Four protons and four neutrons in the 0f7/2 shell with a Gaussian force: bounds on the lowest T = 0 level

Four protons and four neutrons occupy one j = 7/2 orbit, a finite basis of 16 states, as in the simplest model of ⁴⁸Cr on a ⁴⁰Ca core. In MeV,
H = −2 n₀ − 1.28 n₁ − 0.73 n₂ − 0.59 n₃ − 0.39 n₄ − 0.52 n₅ − 0.25 n₆ − 0.99 n₇,
where n_J counts the pairs of angular momentum J = 0, …, 7 (isospin 1 for even J, 0 for odd). The pair energies come, scaled and rounded, from an attraction ∝ exp(−r²/μ²) that is the same in all partial waves, with μ = 0.5 in units of the oscillator length. Bound E, the lowest of the 134 levels with isospin T = 0 and any total spin I.

After allowing for any numerical error, bounds are rounded outwards (lower ones down, upper ones up), and the certificate's collected terms down. Gaps and percentages come from the printed numbers.

⟨H⟩ depends only on the mean n_J ≥ 0, so minimizing it under any conditions that every state obeys bounds E from below. There are 8·7/2 = 28 pairs, so E ≥ 28·(−2) = −56. Written as a sum over pairs, T² fixes Y = n₀ + n₂ + n₄ + n₆ at T(T + 1)/2 + 3·8·6/8 = 18. These sum rules give −48.80, at n₀ = 18 and n₁ = 10.

The square of the rank-k multipole operator (k = 1, …, 7) can't be negative. Recoupled into pairs, it is G_k = 8 + 2 Σ R_k(J) n_J ≥ 0, with R_k(J) = −8(−1)^J{7/2 7/2 J; 7/2 7/2 k} (a 6j symbol). The isovector one (k ≥ 1) is G′_k = 24 + 2 (Σ_(J even) − 3 Σ_(J odd)) R_k(J) n_J ≥ 0. The SO(5) quasi-spin Casimir gives n₀ = [(8 − v)(14 − v)/4 + t(t + 1)]/8 at seniority v and reduced isospin t. State counting allows (v, t) = (0, 0), (2, 1), (4, 2), (4, 0), (6, 1) and (8, 0), with n₀ = 7/2, 5/2, 2, 5/4, 3/4 and 0, so n₀ ≤ 7/2.

Of these 15 inequalities the minimum violates seven. Each step imposes the violated one that raises the bound most. Only the closest runners-up are named, and bounds come from the unrounded minima.
1. Imposing n₀ ≤ 7/2 gives E ≥ −30.39, at n₀ = 7/2, n₁ = 10 and n₂ = 29/2. In its place, G₃ (which was −40) would give −32.60, G′₇ (which was −59) would give −35.50 and G₅ (which was −29) would give −36.74.
2. G₁ = 8 − (126 n₀ + 118 n₁ + 102 n₂ + 78 n₃ + 46 n₄ + 6 n₅ − 42 n₆ − 98 n₇)/63 is −41.2 there. Imposing G₁ ≥ 0 gives E ≥ −26.04, at n₀ = 7/2, n₂ = 413/36, n₆ = 109/36 and n₇ = 10. In its place, G′₇ (which was −43) would give −27.70, G₃ (which was −13) would give −28.16 and G₆ (which was −1.3) would give −29.85.
3. G′₁ = 24 − (126 n₀ − 354 n₁ + 102 n₂ − 234 n₃ + 46 n₄ − 18 n₅ − 42 n₆ + 294 n₇)/63 is −416/9 there. Imposing G′₁ ≥ 0 gives E ≥ −24.59, at n₀ = 7/2, n₁ = 91/27, n₂ = 77/12, n₆ = 97/12 and n₇ = 179/27. In its place, G₇ (which was −9.7) would give −24.62.
4. G′₇ = 24 − (12870 n₀ + 30030 n₁ + 6006 n₂ + 8190 n₃ + 910 n₄ + 630 n₅ + 30 n₆ + 6 n₇)/6435 is −4.76 there. Imposing G′₇ ≥ 0 gives E ≥ −23.39, at n₀ = 7/2, n₁ ≈ 1.84, n₂ = 77/12, n₃ ≈ 1.88, n₆ = 97/12 and n₇ ≈ 6.28. In its place, G₃ (which was −9.3) would give −23.52.
5. G₃ = 8 − (462 n₀ + 286 n₁ + 22 n₂ − 186 n₃ − 202 n₄ + 6 n₅ + 238 n₆ − 98 n₇)/231 is −6.0 there. Imposing G₃ ≥ 0 gives E ≥ −23.13, at n₀ = 7/2, n₁ ≈ 2.644, n₂ ≈ 2.864, n₃ ≈ 0.8920, n₄ ≈ 5.814, n₆ ≈ 5.822 and n₇ ≈ 6.464. In its place, G₇ (which was −1.4) would give −23.33.
6. G₅ = 8 − (6006 n₀ + 286 n₁ − 3146 n₂ + 78 n₃ + 2678 n₄ − 2178 n₅ + 742 n₆ − 98 n₇)/3003 is −2.69 there. Imposing G₅ ≥ 0 gives E ≥ −22.67, at n₀ ≈ 2.99, n₁ ≈ 2.70, n₂ ≈ 3.89, n₃ ≈ 0.828, n₄ ≈ 5.11, n₆ ≈ 6.01 and n₇ ≈ 6.48. In its place, G′₂ (which was −5.3) would give −22.71.
7. G′₂ = 24 + (210 n₀ − 510 n₁ + 98 n₂ − 30 n₃ − 70 n₄ + 330 n₅ − 70 n₆ − 294 n₇)/105 is −5.3 there. Imposing G′₂ ≥ 0 gives E ≥ −22.56, at n₀ ≈ 3.34, n₁ = 118/63, n₂ ≈ 3.95, n₃ ≈ 1.84, n₄ ≈ 4.34, n₆ ≈ 6.37 and n₇ ≈ 6.29.
Now all 15 hold, and n₀ ≤ 7/2 and G′₇ are no longer tight. For a certificate, subtract the conditions with rounded multipliers, collect terms, and give all 28 pairs the lowest coefficient:
H ≥ H − 0.3156 G₁ − 0.1339 G′₁ − 0.314 G₃ − 0.1712 G₅ − 0.01993 G′₂ − 0.7687 (Y − 18)
≥ 3.7382 − 0.9392 n₀ − 0.9394 n₁ − 0.9390 n₂ − 0.9393 n₃ − 0.9392 n₄ − 0.7069 n₅ − 0.9393 n₆ − 0.9391 n₇
≥ 3.7382 − 28·0.9394 ≥ −22.57. The unrounded certificate, which isn't printed, proves the stronger −22.56.
Leaving out one group at a time, the linear program falls to −24.16 without the G′_k and to −23.49 without the odd-rank G_k, and can spare seniority or the even-rank G_k.

Trial states in this sector bound E from above. The one of seniority 0, with n_J ≈ 3.50, 0.83, 2.69, 1.94, 4.83, 3.06, 6.98, 4.17, gives E ≤ −20.51. The best T = 0 vector in 390 determinants (20 ms), with n_J ≈ 3.23, 1.27, 3.38, 1.60, 4.77, 2.26, 6.62, 4.87, gives E ≤ −21.001. The best vector's excess of 1.569 MeV over −22.57 comes from the certificate's terms (multiplier times value in the unrounded state), led by 0.1339·4.01 for G′₁ (34%), 0.2325·2.26 for n₅ (33%), 0.01993·12.8 for G′₂ (16%), 0.1712·0.833 for G₅ (9%) and 0.314·0.308 for G₃ (6%). The other 2% is rounding and smaller terms.

For O of the form a†a†a† (T1) or a†a†a (T2), the three-body terms of O†O + OO† ≥ 0 cancel, which leaves 37 matrix conditions on the n_J, of size ≤ 8. Step 7 violates 19, above all T2 at rank 3/2 and isospin 1/2. That one implies −40 n₀ − 97 n₁ + 67 n₂ + 34 n₃ + 16 n₄ + 145 n₅ − 33 n₆ − 25 n₇ ≥ 0, where step 7 has −286, and this cut alone gives −21.92. With all 37, a minimum (uncertified) has n_J ≈ 3.15, 1.36, 3.55, 1.54, 4.74, 2.09, 6.56, 5.01.
conditions | E ≥ | gap | time
sum rules | −48.80 | 546% | <1 ms
linear program | −22.56 | 31% | 1 ms
+ T1 | −21.84 | 16% | 20 ms
+ T2 | −21.076 | 1.5% | 40 ms
Gaps to the upper bound are shares of the 5.095 MeV of binding below −15.906, the mean energy of all T = 0 states. So −21.076 ≤ E ≤ −21.001 MeV, with the lower bound from the T2 row, whose own certificate isn't printed.

For 8 nucleons, each isospin has its own value of Y, and so its own two lower bounds and upper bound:
T | levels | linear program | + T1, T2 | E ≤
0 | 134 | −22.56 | −21.08 | −21.00
1 | 184 | −21.07 | −19.81 | −18.43
2 | 64 | −20.25 | −18.50 | −18.30
3 | 7 | −16.21 | −15.06 | −14.16
4 | 1 | −12.41 | −12.41 | −12.40
This proves that T = 0 lies lowest, by at least 1.19 MeV.